The first gap of a non-separable two-dimensional optical lattice, without searching the zone

An atom in the infinite continuum has H = −(∂x² + ∂y²) + V, of period 2π in each coordinate, with

V = −0.6 C₁ − 0.8 C₂ − 0.4 C₃ − 0.3 C₄ − 0.4 C₅
C₁ = cos x
C₂ = cos y
C₃ = cos 2x
C₄ = cos 2y
C₅ = cos x cos 2y

All quantities are dimensionless, and Eₙ(k) is the nth Bloch level. Bound Δ = min E₂(k) − max E₁(k).

Bounds are rounded outwards (lower ones down, upper ones up). Percentages and bounds on Δ come from the printed numbers.

First compare with separable potentials. For factors in [−1, 1], a product falls short of 1 by at most the sum of their shortfalls, and is at most the mean of their squares. Both bounds are exact at the origin:

−1 + cos x + cos 2y ≤ C₅ ≤ 1/2 + (1/4) cos 2x + (1/4) cos 4y
V ≥ V₋ = −0.2 − 0.6 cos x − 0.5 cos 2x − 0.8 cos y − 0.3 cos 2y − 0.1 cos 4y
V ≤ V₊ = 0.4 − cos x − 0.4 cos 2x − 0.8 cos y − 0.7 cos 2y

Their bands are sums of one-dimensional bands, whose edges are periodic or antiperiodic levels. Leaving out the constants:

axis | V₋: band 1 starts above | V₋: band 2 starts above | V₊: band 1 ends below
x | −0.241 | 0.536 | −0.448
y | −0.317 | 0.604 | −0.396

So E₁ ≤ 0.4 − 0.448 − 0.396 = −0.444 and, exciting along x, E₂ ≥ −0.2 + 0.536 − 0.317 = 0.019. That proves Δ ≥ 0.463.

Next put walls at x, y = ±π. Every Bloch state is allowed by free (Neumann) walls, and every state within hard (Dirichlet) walls obeys any Bloch condition. So at all k, E₂ is at least the second free level N₂, and E₁ at most the first hard level D₁. The box's states separate by parity. Term by term, V ≥ v = −(0.6×1 + 0.8×1 + 0.4×1 + 0.3×1 + 0.4×1) = −2.5.

The factor cosⁿ(x/2) vanishes on the walls, and has ⟨−∂x²⟩ = n²/(8n − 4) and ⟨cos hx⟩ = n!²/[(n − h)!(n + h)!]. The product with n = 2 and 3 has kinetic energy 1/3 + 9/20, and ⟨C₁⟩ = 2/3, ⟨C₂⟩ = 3/4, ⟨C₃⟩ = 1/6, ⟨C₄⟩ = 3/10 and ⟨C₅⟩ = 1/5. So D₁ ≤ −0.453, which with the bound from V₋ gives Δ ≥ 0.472.

N₂ is the least of the second all-even free level and the other parities' lowest ones. To see how one is bounded, take the lowest that is odd only in x.

function | kinetic energy t | mean square
f₁ = sin(x/2) | 0.25 | 1/2
f₂ = sin(x/2) cos y | 1.25 | 1/4
f₃ = sin(3x/2) | 2.25 | 1/2
f₄ = sin(3x/2) cos y | 3.25 | 1/4
f₅ = sin(x/2) cos 2y | 4.25 | 1/4
f₆ = sin(5x/2) | 6.25 | 1/2
f₇ = sin(3x/2) cos 2y | 6.25 | 1/4
f₈ = sin(5x/2) cos y | 7.25 | 1/4
f₉ = sin(x/2) cos 3y | 9.25 | 1/4
f₁₀ = sin(3x/2) cos 3y | 11.25 | 1/4

C₁f₁ = −(1/2) f₁ + (1/2) f₃
C₂f₁ = f₂
C₃f₁ = −(1/2) f₃ + (1/2) f₆
C₄f₁ = f₅
C₅f₁ = −(1/2) f₅ + (1/2) f₇
Vf₁ = 0.3 f₁ − 0.8 f₂ − 0.1 f₃ − 0.1 f₅ − 0.2 f₆ − 0.2 f₇
C₁f₂ = −(1/2) f₂ + (1/2) f₄
C₂f₂ = (1/2) f₁ + (1/2) f₅
C₃f₂ = −(1/2) f₄ + (1/2) f₈
C₄f₂ = (1/2) f₂ + (1/2) f₉
C₅f₂ = −(1/4) f₂ + (1/4) f₄ − (1/4) f₉ + (1/4) f₁₀
Vf₂ = −0.4 f₁ + 0.25 f₂ − 0.2 f₄ − 0.4 f₅ − 0.2 f₈ − 0.05 f₉ − 0.1 f₁₀

Orthogonal to f₁ and f₂, H ≥ t + v ≥ 2.25 − 2.5 = −0.25. So E = −0.27 is a lower bound if the Schur complement of H − E on f₁ and f₂ is nonnegative. Each other function lowers that by at most the product of its couplings over t + v − E, which leaves 1/2 × [[a, b], [b, c]], with
a = 0.82 − 0.01/0.02 − 0.005/2.02 − 0.06/4.02 ≥ 0.302
c = 0.885 − 0.02/1.02 − 0.08/2.02 − 0.02/5.02 − 0.00125/7.02 − 0.005/9.02 ≥ 0.821
|b| = |−0.4 − 0.02/2.02| ≤ 0.41
As a > 0 and ac ≥ b², this level is at least −0.27. That is no better than the 0.019 from V₋.

In large bases of sines and cosines, Ritz's method and a Schur complement, with V ≥ −2.5 on the omitted functions, give:

walls | first function | its energy | lowest level | second level
free | 1 | 0 | [−0.596, −0.595] | [0.670, 0.671]
free | sin(y/2) | 0.65 | [0.398, 0.399] | –
free | sin(x/2) | 0.55 | [0.24894, 0.24895] | –
free | sin(x/2) sin(y/2) | 1.2 | [1.109, 1.110] | –
hard | cos(x/2) cos(y/2) | −0.2 | [−0.52288, −0.52287] | –

So N₂ ≥ 0.24894, from the sin(x/2) level, D₁ ≤ −0.52287, and Δ ≥ 0.77181. Conversely, E₂ ≤ 0.24895 at k = (1/2, 0) and E₁ ≥ −0.52288 at (1/2, 1/2), so Δ ≤ 0.77183. Reflected in the walls, a box's states are Bloch states, and here the walls lose nothing within the precision. Smaller bases, with at least one function for each level, fall short of that upper bound on Δ as follows.

kinetic energy up to | free functions | N₂ ≥ | D₁ ≤ | Δ ≥ | relative shortfall | time
1 | 6 | −1.42 | −0.19 | −1.23 | 259% | 8 ms
2.5 | 13 | 0.18 | −0.46 | 0.64 | 17% | 17 ms
5 | 22 | 0.240 | −0.487 | 0.727 | 5.8% | 9 ms
10 | 39 | 0.2487 | −0.5215 | 0.7702 | 0.21% | 10 ms
20 | 71 | 0.24894 | −0.52284 | 0.77178 | 0.0065% | 11 ms

Moving one pair of walls to 0 and 2π gives N₂ ≥ −0.553 and D₁ ≤ 0.291 for x; N₂ ≥ −0.566 and D₁ ≤ 0.458 for y. Each of these fails to separate the bands.